Saturation field of competing exchange on a partly bond-decorated trellis lattice, J = (1, 0.8, −1)

Spins 1/2 sit on the infinite trellis lattice with an extra site on each bond of one kind. Its 2D cell has four sites (A1, A2, B1, B2), and A1(1,0) is A1 shifted by (1,0) cells. Each cell's seven bonds form three symmetry classes:
class 1, J₁ = 1: A1–A1(1,0), A2–A2(1,0) (original bonds, making chains)
class 2, J₂ = 0.8: A1–B1, A1–B2, A2–B1(−1,0), A2–B2 (making chains)
class 3, J₃ = −1: A1–A2(0,1) (original bonds, making dimers)
H = Σ J Sᵢ·Sⱼ − h Σ Sᶻᵢ counts each bond once, with ħ = 1. Bound h*, the least h at which the fully polarized state is a ground state.

Bounds are rounded outwards (lower ones down, upper ones up). Gaps come from the printed bounds.

Let p₁, p₂, p₃ average the singlet projector Π = 1/4 − S·S by class, and n average ν = 1/2 − Sᶻ. A cell's energy exceeds the polarized state's by −2p₁ − 3.2 p₂ + p₃ + 4hn. Since 0 ≤ Πᵢⱼ ≤ νᵢ + νⱼ, and the antiferromagnetic couplings sum to 3.6 at A1 and 1.6 at B1, h* ≤ 3.6.

Give a magnon, or one flipped spin, the amplitudes u = 3, 3, 0, −1 on A1, A2, B1, B2, changing sign with each step along the first axis. A bond's Π is then (Δu)²/2, and by class Σ(Δu)² is 2 × 6² = 72, 2 × 3² + 2 × 4² = 50 and 0. So h* ≥ (72 + 0.8 × 50)/(2 × 19) = 56/19 > 2.947.

This optimized state lies below the polarized one for h under its entry, by interval arithmetic.
state | h* ≥
one magnon, with Bloch phases (176°, 88°) per cell | 2.951
A search for compact bound states of two, three or four magnons found none that beats one magnon.

Spread the coefficients of −2p₁ − 3.2 p₂ + p₃ + 4hn over a cluster to make an operator W, perhaps with added terms whose weights cancel over equivalent places. If W ≥ 0, then summing its symmetry copies shows that no state lies below the polarized one, so h* ≤ h. Here is one of 12 clusters tried with tuned weights, the best trade-off of bound and simplicity in its size range:
I, A1 with three of its five neighbours and two further sites: A1, A2(0,1), B1, B2, A2, A2(1,0)
The table has the best h at which a search by Newton's method certified each, to 0.001, with the number of free weights in brackets.
cluster | sites | equal weights | tuned weights | added pair terms | added three-site terms | gap relative to 2.951 | seconds
I | 6 | 4.879 | 2.952 (3) | 2.952 (5) | 2.952 (6) | 0.034% | 0.5

At h = 2.96, number the sites of I from 1 to 6 and share out these weights evenly:
Π, class 1, total −2: −2 over 5–6
Π, class 2, total −3.2: −1.6 over 1–3, 1–4; −1.6 over 3–6, 4–5
Π, class 3, total 1: 1 over 1–2
ν, A sites, total 5.92: 0.96 over 1; 0 over 2; 4.96 over 5, 6
ν, B sites, total 5.92: 5.92 over 3, 4
With 1 to 6 flipped spins, W's lowest levels are 0.0031, 0.031, 0.079, 3.2, 6.8, 12. Interval Cholesky factorization proves W ≥ 0.0030 outside the polarized state, where it vanishes, so h* ≤ 2.96. The table's 2.952 comes from a separate certificate at that h, with the weights tuned to seven decimals.

The best upper bound is the table's entry for I with tuned weights, whose certificate isn't printed. So 2.951 ≤ h* ≤ 2.952. The two sides are only 0.001 apart.